Projected repulsion in Y²⁹⁺

In atomic units and in the continuum, ten electrons around a fixed charge 39 have H = Σ (pᵢ²/2 − 39/rᵢ) + Σ 1/rᵢⱼ, with 45 pairs. Bound the lowest energy E with 5 spins up and 5 down.

Final and intermediate bounds are rounded outwards (lower ones down, upper ones up). Gaps come from the printed bounds.

1. Bare shells. Without repulsion, E ≥ −(1521/2)·(2 + 8/4) = −3042, and the next bare level is 845/8 higher.

2. One projection. By convexity and Σ rᵢⱼ² ≤ 10Σ rᵢ², the repulsion V is at least 45^(3/2)/√(10Σ rᵢ²). For nuclear charge Z, Z²⟨r²⟩ is 3, 42 and 30 in 1s, 2s and 2p, so the bare ground states have Z²⟨Σ rᵢ²⟩ ≤ 2·3 + 2·42 + 6·30 = 270. By Cauchy–Schwarz, V is at least their projector times a credit of 1/max⟨1/V⟩ (Bazley), which lifts them and leaves the next level in place. The credit is at least 39·45^(3/2)/√(10·270) ≥ 226.5, so E ≥ −3042 + min(226.5, 845/8) = −23491/8 ≥ −2936.4.

3. Projections pair by pair. By Cauchy–Schwarz, 1/r₁₂ is at least the inverse of r₁₂'s matrix on the pair states with n ≤ 2, and zero on the rest. In each block of spin, angular momentum and parity, the elements of Zr₁₂ between the configurations named are at most, in magnitude,
¹S (1s², 1s2s, 2s², 2p²): [2.19, 0.64, 0.05, 0.24; 0.64, 6.18, 0.28, 0.84; 0.05, 0.28, 8.47, 1.89; 0.24, 0.84, 1.89, 6.84]
¹Pᵒ (1s2p, 2s2p): [5.11, 0.12; 0.12, 6.73]
¹Dᵉ (2p²): [7.07]
³S (1s2s): [6.27]
³Pᵉ (2p²): [7.22]
³Pᵒ (1s2p, 2s2p): [5.39, 0.57; 0.57, 8.91]
Each matrix is below the diagonal of its row sums, whose largest values are 3.12 for 1s², 7.94 for 1s2s, 5.96 for 1s2p, 10.69 for 2s², 9.48 for 2s2p and 9.81 for 2p². Inverting, each such pair repels by at least Z over that number.

4. Occupation numbers. The pairs repel by at least 12.5 (1s²), 4.911 (1s2s), 6.543 (1s2p), 3.648 (2s²), 4.113 (2s2p) and 3.975 (2p²). Any electron outside n ≤ 2 has at least −169/2 and is given no repulsion. So H is at least a function of the 1s, 2s and 2p occupations, and E is at least its minimum over those that the spins allow. The four lowest of the 63 choices are
1s² 2s² 2p⁶: −2·(1521/2) − 8·(1521/8) + 12.5 + 4·4.911 + 12·6.543 + 3.648 + 12·4.113 + 15·3.975 ≥ −2818.8
1s² 2s² 2p⁵ with 1 at n ≥ 3: −2·(1521/2) − 7·(1521/8) − 169/2 + 12.5 + 4·4.911 + 10·6.543 + 3.648 + 10·4.113 + 10·3.975 ≥ −2754.3
1s² 2s¹ 2p⁶ with 1 at n ≥ 3: −2·(1521/2) − 7·(1521/8) − 169/2 + 12.5 + 2·4.911 + 12·6.543 + 6·4.113 + 15·3.975 ≥ −2751.3
1s² 2s² 2p⁴ with 2 at n ≥ 3: −2·(1521/2) − 6·(1521/8) − 2·(169/2) + 12.5 + 4·4.911 + 8·6.543 + 3.648 + 8·4.113 + 6·3.975 ≥ −2685.9
So E ≥ −2818.8.

5. A determinant's repulsion. Fill 1s 2s 2p₁ 2p₀ 2p₋₁ with spin up and 1s 2s 2p₁ 2p₀ 2p₋₁ with spin down, all hydrogenic with charge ζ. In Slater integrals, ⟨V⟩ is
F⁰(1s,1s) + 12F⁰(1s,2p) + 4F⁰(1s,2s) + 15F⁰(2p,2p) + 12F⁰(2p,2s) + F⁰(2s,2s) − 1.2F²(2p,2p) − 2G⁰(1s,2s) − 2G¹(1s,2p) − 2G¹(2p,2s),
or ζ times 5/8 + 12·(59/243) + 4·(17/81) + 15·(93/512) + 12·(83/512) + 77/512 − 1.2·(45/512) − 2·(16/729) − 2·(112/2187) − 2·(45/512) ≤ 8.77083.

6. The upper bound. ⟨H⟩ ≤ 2ζ² − 147.22917ζ, and ζ ≈ 36.81 gives E ≤ −147.22917²/8 ≤ −2709.5.

Result: −2818.8 ≤ E ≤ −2709.5. Relative to the trial energy's rise above step 1, 332.5, the gaps are 68.2% (one projection) and 32.9% (pair projections).

Second case. Projected repulsion in Sn⁴⁰⁺. Ten electrons around a fixed charge 50 have H = Σ (pᵢ²/2 − 50/rᵢ) + Σ 1/rᵢⱼ, with 45 pairs.

1. Bare shells. Without repulsion, E ≥ −1250·(2 + 8/4) = −5000, and the next bare level is 3125/18 higher.

2. One projection. The credit is at least 50·45^(3/2)/√(10·270) ≥ 290.4, so E ≥ −5000 + min(290.4, 3125/18) = −86875/18 ≥ −4826.4.

3. Projections pair by pair. As in the last case.

4. Occupation numbers. The pairs repel by at least 16.02 (1s²), 6.297 (1s2s), 8.389 (1s2p), 4.677 (2s²), 5.274 (2s2p) and 5.096 (2p²). Any electron outside n ≤ 2 has at least −1250/9 and is given no repulsion. The four lowest of the 63 choices are
1s² 2s² 2p⁶: −2·1250 − 8·(625/2) + 16.02 + 4·6.297 + 12·8.389 + 4.677 + 12·5.274 + 15·5.096 ≥ −4713.8
1s² 2s² 2p⁵ with 1 at n ≥ 3: −2·1250 − 7·(625/2) − 1250/9 + 16.02 + 4·6.297 + 10·8.389 + 4.677 + 10·5.274 + 10·5.096 ≥ −4593.0
1s² 2s¹ 2p⁶ with 1 at n ≥ 3: −2·1250 − 7·(625/2) − 1250/9 + 16.02 + 2·6.297 + 12·8.389 + 6·5.274 + 15·5.096 ≥ −4589.1
1s² 2s² 2p⁴ with 2 at n ≥ 3: −2·1250 − 6·(625/2) − 2·(1250/9) + 16.02 + 4·6.297 + 8·8.389 + 4.677 + 8·5.274 + 6·5.096 ≥ −4467.1
So E ≥ −4713.8.

5. A determinant's repulsion. As in the last case.

6. The upper bound. ⟨H⟩ ≤ 2ζ² − 191.22917ζ, and ζ ≈ 47.81 gives E ≤ −191.22917²/8 ≤ −4571.0.

Result: −4713.8 ≤ E ≤ −4571.0. Relative to the trial energy's rise above step 1, 429, the gaps are 59.5% (one projection) and 33.3% (pair projections).

Third case. Projected repulsion in Ce⁴⁸⁺. Ten electrons around a fixed charge 58 have H = Σ (pᵢ²/2 − 58/rᵢ) + Σ 1/rᵢⱼ, with 45 pairs.

1. Bare shells. Without repulsion, E ≥ −1682·(2 + 8/4) = −6728, and the next bare level is 4205/18 higher.

2. One projection. The credit is at least 58·45^(3/2)/√(10·270) ≥ 336.9, so E ≥ −6728 + min(336.9, 4205/18) = −116899/18 ≥ −6494.4.

3. Projections pair by pair. As in the last case.

4. Occupation numbers. The pairs repel by at least 18.58 (1s²), 7.304 (1s2s), 9.731 (1s2p), 5.425 (2s²), 6.118 (2s2p) and 5.912 (2p²). Any electron outside n ≤ 2 has at least −1682/9 and is given no repulsion. The four lowest of the 63 choices are
1s² 2s² 2p⁶: −2·1682 − 8·(841/2) + 18.58 + 4·7.304 + 12·9.731 + 5.425 + 12·6.118 + 15·5.912 ≥ −6396.0
1s² 2s² 2p⁵ with 1 at n ≥ 3: −2·1682 − 7·(841/2) − 1682/9 + 18.58 + 4·7.304 + 10·9.731 + 5.425 + 10·6.118 + 10·5.912 ≥ −6223.6
1s² 2s¹ 2p⁶ with 1 at n ≥ 3: −2·1682 − 7·(841/2) − 1682/9 + 18.58 + 2·7.304 + 12·9.731 + 6·6.118 + 15·5.912 ≥ −6219.1
1s² 2s² 2p⁴ with 2 at n ≥ 3: −2·1682 − 6·(841/2) − 2·(1682/9) + 18.58 + 4·7.304 + 8·9.731 + 5.425 + 8·6.118 + 6·5.912 ≥ −6045.3
So E ≥ −6396.0.

5. A determinant's repulsion. As in the last case.

6. The upper bound. ⟨H⟩ ≤ 2ζ² − 223.22917ζ, and ζ ≈ 55.81 gives E ≤ −223.22917²/8 ≤ −6228.9.

Result: −6396.0 ≤ E ≤ −6228.9. Relative to the trial energy's rise above step 1, 499.1, the gaps are 53.2% (one projection) and 33.5% (pair projections).